Ground state of 29 particles with the logarithmic repulsion −ln r in a 2D harmonic trap

29 identical classical particles move in 2 dimensions, each with the energy U = ρ²/2 at distance ρ from the centre. Each of the 406 pairs adds v = −ln r, with r the straight-line distance. Enclose the lowest energy E₀ over all configurations.

Bounds are rounded outwards (lower ones down, upper ones up). Gaps come from the printed bounds.

The tangent in r² at r = 5.39 gives v ≥ −1.1846 − 0.017211r² (rounded outwards). As Σ_pairs r² ≤ 29 Σρ², each particle is left with U − 0.499119ρ² ≥ 0, and E₀ ≥ −481.0. A regular 29-gon at ρ = 3.74 has the distances 0.809, 1.608, 2.388, 3.141, 3.856, 4.527, 5.144, 5.701, 6.191, 6.609, 6.949, 7.207, 7.381, 7.469. Unrounded, they give v = 0.2123, −0.4750, −0.8706, −1.144, −1.350, −1.510, −1.638, −1.741, −1.823, −1.888, −1.939, −1.975, −1.999, −2.011, with U = 6.9938, so E₀ ≤ −381.5.

The best of 600 numerical descents (one mirror line), with its particles grouped by ρ, and with distances and energies from the unrounded positions:
particles | ρ | azimuths φ (°) | nearest r | ΣU | Σv within
4 | 1.21 to 1.25 | 24 115 204 293 | 1.754 | 3.0780 | −4.0649
10 | 2.8 to 3.07 | 24 60 96 133 168 204 240 275 312 348 | 1.65 to 1.76 | 42.5340 | −59.6970
15 | 4.53 to 4.65 | 0 24 48 72 95 119 144 168 191 217 240 264 289 313 336 | 1.65 to 1.86 | 157.3880 | −180.1047
Pairs between rows add −42.8077 (1 with 2), −91.3144 (1 with 3), −228.3115 (2 with 3). The total, verified and rounded up, gives E₀ ≤ −403.300.

Let K(x, x′) = Σ_m K_m(ρ, ρ′) cos m(φ − φ′). If each K_m is a positive semidefinite form in a few functions of ρ, then Σ_ij K, with i = j included, is a sum of squares. Subtracting it and sharing the one-body terms among the pairs gives E₀ ≥ 406 min [v − 2K(x, x′) + W(x) + W(x′)] with W = [U − K(x, x)]/28. With functions adapted to the trial configuration above, a semidefinite program picks K at sampled positions, and the minimum is then bounded rigorously on small cells, and far out by the growth of U. Its dual, the relaxed optimum, is a pair distribution that no configuration need have. The table gives its (uncertified) particle count and mean ρ in zones cut midway between the rows above. Gaps are relative to 29a|v′(a)| = 29.0, with a = 1.76 the median nearest distance.
functions for m = 0, 1, … | relaxed optimum | lower bound | gap | seconds
4 2 2 1 1 | 6.9 at 1.55, 7.34 at 3.5, 14.76 at 4.57 | −415.3 | 41% | 4.3
5 3 3 2 2 2 1 1 | 6.16 at 1.72, 4.73 at 2.74, 18.11 at 4.37 | −406.44 | 11% | 4.9
6 5 4 4 3 3 3 2 2 1 1 1 1 | 3.15 at 1.19, 9.9 at 2.75, 15.95 at 4.49 | −403.741 | 1.5% | 6.0
9 7 6 6 6 5 5 4 4 3 3 3 2 2 1 1 1 1 | 3.96 at 1.25, 9.56 at 2.87, 15.48 at 4.55 | −403.394 | 0.32% | 11
11 9 9 8 8 8 7 7 6 6 5 5 4 4 4 3 3 3 2 2 2 1 1 1 | 3.9 at 1.23, 9.62 at 2.87, 15.48 at 4.55 | −403.371 | 0.24% | 21

A harmonic costs nothing on a thin ring where its own sum vanishes. On the trial's largest row, the unrounded angles give Σ_ij cos m(φ − φ′) = 0.004, 0.0005, 1×10⁻⁶, 0.05, 0.05, 0.03, 8×10⁻⁵, 0.0001, 0.07, 0.19, 0.3, 0.002, 0.02, 0.67 for m = 1 to 14. Of the best kernel's gap of 0.071 (with shares from unrounded values), 16% is the trial's Σ_ij K, led by m = 0 (6%) and m = 10 (4%). Passing from sampled positions to whole cells loses 69%, and the rest is pairs above the minimum.

The number n of particles with ρ < 3.8125 is 14 in the trial and 13.52 in the best kernel's relaxed optimum. Once n is fixed, pairs with two, one or no particles there can have separate minima. For n = 14 a new kernel gives 91 × (−0.992399) + 210 × (−0.993565) + 105 × (−0.994304) ≥ −403.359. One more kernel is made for n = 0 to 13 together and one for n = 15 to 29 together (88 s in all), and each n takes the best bound from any kernel, the earlier ones included:
n | E, at least
0 to 11 | −403.291
12 | −403.326
13 | −403.362
14 | −403.359
15 | −403.310
16 | −403.255
17 to 29 | −403.199
Bounds above −403.300 rule out all but n = 12 to 15 for a ground state. In all, −403.362 ≤ E₀ ≤ −403.300, a gap of 0.21% against the tangent's 268%.